Delsarte–Yudin bounds for 29 pure states on ℂP² with the flat-topped repulsion exp(−(r/0.8)⁸)

N = 29 pure states of a system with 3 levels act as classical particles. Unit vectors x and y have the distance r = √(1 − |⟨x,y⟩|²). The energy E sums exp(−(r/0.8)⁸) over all 406 pairs, and E₀ is its minimum. Particles may coincide.

Bounds are rounded outwards (lower ones down, upper ones up). Gaps and the slack on the trial come from the printed bounds.

Write exp(−(r/0.8)⁸) as f(t), with t = |⟨x,y⟩|². The zonal polynomials of ℂP² are P₁ = (3t − 1)/2, P₂ = (10t² − 8t + 1)/3, P₃ = (35t³ − 45t² + 15t − 1)/4, P₄ = (126t⁴ − 224t³ + 126t² − 24t + 1)/5, P₅ = (462t⁵ − 1050t⁴ + 840t³ − 280t² + 35t − 1)/6, … By the addition theorem, each structure factor S_k = 1 + (2/29) Σ_pairs P_k(t) is a sum of squares. For h = Σ c_k P_k,
E = 420.5 c₀ − 14.5 h(1) + Σ_pairs (f − h) + 14.5 Σ_(k≥1) c_k S_k,
so E₀ ≥ 420.5 c₀ − 14.5 h(1) if h ≤ f and c₁, c₂, … ≥ 0. Numerically f = 0.363 + 0.977 P₁ + 0.00161 P₂ − 0.579 P₃ + 0.123 P₄ + 0.221 P₅ − 0.0935 P₆ + … The negative P₃ term rules out h = f.

Linear programs find h, and interval arithmetic proves h ≤ f. The dual optimum (uncertified) gives a particle w partners at each contact point t, and its first negative S_k shows the least degree worth trying next.
degree | t (w) with w ≥ 0.01 | f(t) | lower bound | next S_k ≤ −0.002 (k ≤ 20) | seconds
1 | 0.209 (24.4), 1 (3.6) | 0.097, 1 | 85.961 | – | 0.04

The best of 300 descents puts the particles on 6 sites, to within r = 0.02: 5 sites holding 5 and 1 site holding 4. Pairs of sites lie at t = 0.191 (×3), 0.196 (×2), 0.198 (×4), 0.203 (×1), 0.205 (×1), 0.206 (×2), 0.213 (×2). Its S_k start 0.016, 3.3, 7.7, 3.2, 4.8, 5.9. Its verified energy gives 85.961 ≤ E₀ ≤ 86.350. Random positions average 147.30, so the correlation energy (the amount that the upper bound saves) is 60.95. Relative to the correlation energy, the gap is 0.64% at degree 1.

A short certificate is exactly
h = 0.2388 + 0.761 P₁,
with h ≤ f proved on 10 subintervals. It has h(1) = 0.9998 against f(1) = 1, so E₀ ≥ 85.918. Its slack on the trial is 0.432. From unrounded values, S₁ supplies 41.3% of that. The table shares out the rest, assigning the trial's pairs to the nearest local minimum of f − h.
t | P₁ | f | h | pairs | share of slack
0.209 | −0.187 | 0.0970 | 0.0969 | 350 | 56.1%
1 | 1 | 1.0000 | 0.9998 | 56 | 2.6%

The same h gives E₀ ≥ 0.1194N² − 0.4999N for every N.
N | lower | trial's sites × occupancy | upper
27 | 73.545 | 3×5 + 3×4 | 74.136
28 | 79.612 | 4×5 + 2×4 | 80.175
29 | 85.918 | 5×5 + 1×4 | 86.350
30 | 92.463 | 1×6 + 4×5 + 1×4 | 93.235
31 | 99.246 | 1×6 + 5×5 | 99.719

Must particles come close? If all pairs have r ≥ r₀, h ≤ f is only needed there, and degree 20 gives E ≥ 85.985 for r₀ = 0.02, E ≥ 86.109 for r₀ = 0.05 and E ≥ 86.555 for r₀ = 0.1. The last exceeds the upper bound, so every ground state has a pair with r < 0.1.